Ground-state energy in 11 dimensions of matter with the softened repulsion 1/(r² + 1)⁶

Identical classical particles lie in 11 dimensions at mean density 1, with the pair energy v(r) = 1/(r² + 1)⁶. Bound e₀, the infimum of the energy per particle e over all periodic configurations, with any cell and any number of particles in it.

Bounds are rounded outwards (lower ones down, upper ones up). Gaps come from the printed bounds.

The potential is a mixture of Gaussians, v = ∫ exp(−τr²) dμ with dμ = τ⁵ exp(−τ) dτ/Γ(6). Each is positive and has a positive transform, so it contributes at least the larger of 0 and [(π/τ)^(11/2) − 1]/2. So split v at τ = π into the narrow part s and the wide part w, with ŵ(k) = ∫₀^π (π/τ)^(11/2) exp(−π²k²/τ) dμ. Poisson summation gives
e = b + ½ Σ n s(r) + ½ Σ m ŵ(k),
where n is the mean number of partners at distance r, m ≥ 0 is the Bragg intensity at |k| > 0 (1 for each reciprocal vector of a lattice), and transforms use exp(−2πik·x). Both sums are nonnegative, as in Onsager's argument, so e₀ ≥ b = [ŵ(0) − w(0)]/2 ≈ (7.91392445 − 0.09886086)/2, which rounds down to 3.90753179.

The lowest six of 10 crystals, with both sums taken over all shells and their tails bounded:
crystal | first two r (n) | ½ Σ n s | first two k (m) | ½ Σ m ŵ | e, at most
A₁₁⁺⁴ | 1.433 (132), 1.52 (440) | 0.01727971 | 1.396 (132), 1.612 (990) | 0.01727231 | 3.9420839
A₁₁⁺³ | 1.396 (132), 1.612 (990) | 0.0175868 | 1.433 (132), 1.52 (440) | 0.0169657 | 3.9420843
D₁₁⁺ | 1.414 (220), 1.658 (1024) | 0.0185482 | 1.414 (220), 1.658 (1024) | 0.0182162 | 3.9442962
A₁₁⁺² | 1.345 (132), 1.648 (924) | 0.02203870 | 1.357 (132), 1.487 (132) | 0.02137993 | 3.9509505
A₁₁⁺⁶ | 1.357 (132), 1.487 (132) | 0.02175824 | 1.345 (132), 1.648 (924) | 0.02166132 | 3.9509514
D₁₁* | 1.065 (22), 1.506 (220) | 0.04771142 | 1.328 (220), 1.878 (5302) | 0.03464255 | 3.9898858

The sums can't both be small. For any radial Schwartz function g, Σ n g(r) − Σ m ĝ(k) = ĝ(0) − g(0), so g ≤ s and ĝ ≥ −ŵ give Cohn and Kumar's bound e₀ ≥ b + [ĝ(0) − g(0)]/2. One shell, the same in r and k, satisfies this identity for every cubic in x = πr² times e⁻ˣ if 8x² − 90x + 195 = 0 and n = m = eˣ/((4/11)x − 1). The larger root is x = 8.320, so r = 1.6274 and n = 2028. A cubic can thus gain at most (2028/2)(1.203×10⁻⁵ + 1.181×10⁻⁵), which rounds up to 0.0242. With x = πr² and y = πk², the transform takes x, x², x³ times e⁻ˣ to 5.5 − y, 35.75 − 13y + y², 268.125 − 146.25y + 22.5y² − y³ times e⁻ʸ. So
g = (−0.02344 − 0.0006661x + 0.004351x² − 0.0003874x³) e⁻ˣ has
ĝ = (0.024573075 + 0.00076035y − 0.0043655y² + 0.0003874y³) e⁻ʸ.
Interval arithmetic proves both inequalities for this pair, which gains 0.0240065375: e₀ ≥ 3.931.

Optimized polynomials, verified in the same way. Gaps are relative to the correlation energy, 0.06371, by which the upper bound undercuts the 4.00579 of uncorrelated particles. The shells (uncertified) are the first with a weight over 0.001 in the relaxed optimum, the cheapest n, m ≥ 0 that obey Poisson's formula to that degree. No configuration need have them.
degree | r (n) | k (m) | lower bound | gap | seconds
3 | 1.627 (2028) | 1.627 (2028) | 3.9317 | 16% | 0.04
7 | 1.567 (1186), 2.191 (3.42×10⁴) | 1.567 (1186), 2.191 (3.42×10⁴) | 3.93604 | 9.5% | 0.07
11 | 1.552 (1038), 2.12 (2.03×10⁴) | 1.552 (1038), 2.12 (2.03×10⁴) | 3.93703 | 7.9% | 0.1
19 | 1.547 (991), 2.093 (1.65×10⁴) | 1.547 (991), 2.093 (1.65×10⁴) | 3.93736 | 7.4% | 0.1
31 | 1.547 (986), 2.089 (1.60×10⁴) | 1.547 (986), 2.089 (1.60×10⁴) | 3.9373941 | 7.4% | 0.2
So 3.9373941 ≤ e₀ ≤ 3.9420839.

On the A₁₁⁺⁴ crystal, the slack n (s − g)/2 or m (ŵ + ĝ)/2 of the last g is shared as 19.6% at r = 1.433, 1.7% at r = 1.52, 15.5% at r = 1.755, 46.4% at k = 1.396, 8.8% at k = 1.612, 3.7% at k = 1.974 and 4.3% farther out.